The order of the low levels of Li₂H₂⁶⁺ (line with spacings R, 2R and R, R = 1.25 bohr)

Two electrons move in the continuum around fixed nuclei: Li(1), H(1), H(2) and Li(2) lie on a line in that order, with spacings R, 2R and R, where R = 1.25. In atomic units Ĥ = h₁ + h₂ + 1/r₁₂, with h = −∇²/2 − 3/r_Li(1) − 1/r_H(1) − 1/r_H(2) − 3/r_Li(2). Energies omit the nuclear repulsion, 2·3/1.25 + 1/2.5 + 2·3/3.75 + 9/5 = 8.6. The point group is D∞h, of whose rotations about the z axis only multiples of 45° are used to sort the states. Levels are numbered 1¹Σg⁺, 2¹Σg⁺, … in each sector. How much of their order can be proved?

Bounds are rounded outwards (lower ones down, upper ones up). Gaps come from the printed numbers.

The states of h below −1.68 are counted by the eigenvalues above 1 of its Birman–Schwinger kernel. Expanding that in 1540 Sturmians, with a bound on the rest, shows that eigenvalue number 18 is at most 0.985, so there are only 17: 5×σg + 4×σu + 2×πu + πg + δg. Gaussian orbitals |i⟩ approximate those, and πu + πg + 3×σg + 3×σu more allow for correlation. Bounds on their residuals prove h ≥ Σ eᵢ|i⟩⟨i| − 1.68(1 − P), where P projects on all 27. These are the main ones used below, with their radius about the centre of charge, their mean inverse distance from each kind of centre (which shows where they sit) and their e:

orbital | √⟨r²⟩ | ⟨1/r_Li(1)⟩ | ⟨1/r_H(1)⟩ | e
1σg | 2.52 | 1.59 | 0.56 | −6.194
1σu | 2.52 | 1.59 | 0.56 | −6.194
2σg | 1.63 | 0.55 | 0.90 | −3.524
2σu | 1.83 | 0.61 | 0.95 | −3.304
1πu | 2.5 | 0.49 | 0.50 | −2.674
3σg | 3.2 | 0.48 | 0.43 | −2.361

Without repulsion a configuration has its bare energy, the sum of its e. A state with an electron outside P is only known to lie above −6.194 − 1.68 = −7.874, a ceiling on every bound from these orbitals. Bazley's projection restores part of the repulsion: by Cauchy–Schwarz, 1/r₁₂ is at least the operator that is (Q r₁₂ Q)⁻¹ on a set Q of configurations and 0 elsewhere, so that replacement lowers every level. Here Q holds all 729 products, and the true Ĥ in the same space gives upper bounds (24 s). Each gap is relative to the level's distance below the one-electron ion at −6.189.

level | leading configuration (uncertified) | its bare energy | lower | upper | gap
1¹Σg⁺ | (1σg)² 50% | −6.194 − 6.194 = −12.388 | −12.184 | −12.172 | 0.20%
1³Σu⁺ | 1σg 1σu over 99% | −6.194 − 6.194 = −12.388 | −12.184 | −12.172 | 0.20%
2¹Σg⁺ | (1σu)² 48% | −6.194 − 6.194 = −12.388 | −10.840 | −10.667 | 3.9%
1¹Σu⁺ | 1σg 1σu 96% | −6.194 − 6.194 = −12.388 | −10.840 | −10.667 | 3.9%
1³Σg⁺ | 1σg 2σg 74% | −6.194 − 3.524 = −9.718 | −9.376 | −9.368 | 0.25%
2³Σu⁺ | 1σu 2σg 75% | −6.194 − 3.524 = −9.718 | −9.373 | −9.365 | 0.25%
2¹Σu⁺ | 1σu 2σg 69% | −6.194 − 3.524 = −9.718 | −9.371 | −9.362 | 0.28%
3¹Σg⁺ | 1σg 2σg 69% | −6.194 − 3.524 = −9.718 | −9.368 | −9.359 | 0.28%
2³Σg⁺ | 1σu 2σu 72% | −6.194 − 3.304 = −9.498 | −8.910 | −8.890 | 0.74%
3³Σu⁺ | 1σg 2σu 72% | −6.194 − 3.304 = −9.498 | −8.910 | −8.889 | 0.78%
3¹Σu⁺ | 1σg 2σu 63% | −6.194 − 3.304 = −9.498 | −8.808 | −8.750 | 2.3%
4¹Σg⁺ | 1σu 2σu 63% | −6.194 − 3.304 = −9.498 | −8.807 | −8.749 | 2.3%
1¹Πg | 1σu 1πu 57% | −6.194 − 2.674 = −8.868 | −8.619 | −8.610 | 0.37%
1³Πu | 1σg 1πu 58% | −6.194 − 2.674 = −8.868 | −8.619 | −8.610 | 0.37%
1³Πg | 1σu 1πu 58% | −6.194 − 2.674 = −8.868 | −8.618 | −8.609 | 0.37%
1¹Πu | 1σg 1πu 57% | −6.194 − 2.674 = −8.868 | −8.618 | −8.608 | 0.41%
3³Σg⁺ | 1σg 3σg 50% | −6.194 − 2.361 = −8.555 | −8.337 | −8.329 | 0.37%
4³Σu⁺ | 1σu 3σg 50% | −6.194 − 2.361 = −8.555 | −8.337 | −8.328 | 0.42%
5¹Σg⁺ | 1σg 3σg 49% | −6.194 − 2.361 = −8.555 | −8.335 | −8.326 | 0.42%
4¹Σu⁺ | 1σu 3σg 49% | −6.194 − 2.361 = −8.555 | −8.335 | −8.326 | 0.42%

The same calculation puts every other level at −8.210 or above, so exactly 9·1 + 2·2 + 7·3 + 2·6 = 46 states lie lower, counting each level's spin and spatial degeneracy. The proved order is {1¹Σg⁺, 1³Σu⁺} < {2¹Σg⁺, 1¹Σu⁺} < {1³Σg⁺, 2³Σu⁺, 2¹Σu⁺, 3¹Σg⁺} < {2³Σg⁺, 3³Σu⁺} < {3¹Σu⁺, 4¹Σg⁺} < {1¹Πg, 1³Πu, 1³Πg, 1¹Πu} < {3³Σg⁺, 4³Σu⁺, 5¹Σg⁺, 4¹Σu⁺}, with overlapping enclosures in braces.

Separate Temple–Lehmann bounds with correlated Gaussians narrow 1¹Σg⁺ to [−12.1729224, −12.1729102], 1³Σu⁺ to [−12.17291651, −12.17291024] and 1¹Σu⁺ to [−10.68165913, −10.68164975].

Where one configuration makes up at least half of both a triplet and a singlet of the same symmetry, the best of these enclosures test Hund's rule. The means are those of the pure configuration in each spin:

configuration | levels | ⟨r₁₂⟩ | ⟨1/r₁₂⟩ | singlet − triplet | lower level
1σg 1σu | 1³Σu⁺, 1¹Σu⁺ | 4.94, 0.737 | 0.205, 1.86 | [1.49125111, 1.49126676] | triplet
1σg 2σg | 1³Σg⁺, 3¹Σg⁺ | 2.74, 2.69 | 0.475, 0.555 | [0.000, 0.017] | undecided
1σu 2σg | 2³Σu⁺, 2¹Σu⁺ | 2.75, 2.69 | 0.476, 0.553 | [−0.006, 0.011] | undecided
1σu 2σu | 2³Σg⁺, 4¹Σg⁺ | 2.77, 2.71 | 0.511, 0.622 | [0.083, 0.161] | triplet
1σg 2σu | 3³Σu⁺, 3¹Σu⁺ | 2.78, 2.71 | 0.513, 0.620 | [0.081, 0.160] | triplet
1σg 1πu | 1³Πu, 1¹Πu | 3.16, 3.11 | 0.456, 0.508 | [−0.008, 0.011] | undecided
1σu 1πu | 1³Πg, 1¹Πg | 3.15, 3.12 | 0.457, 0.508 | [−0.010, 0.008] | undecided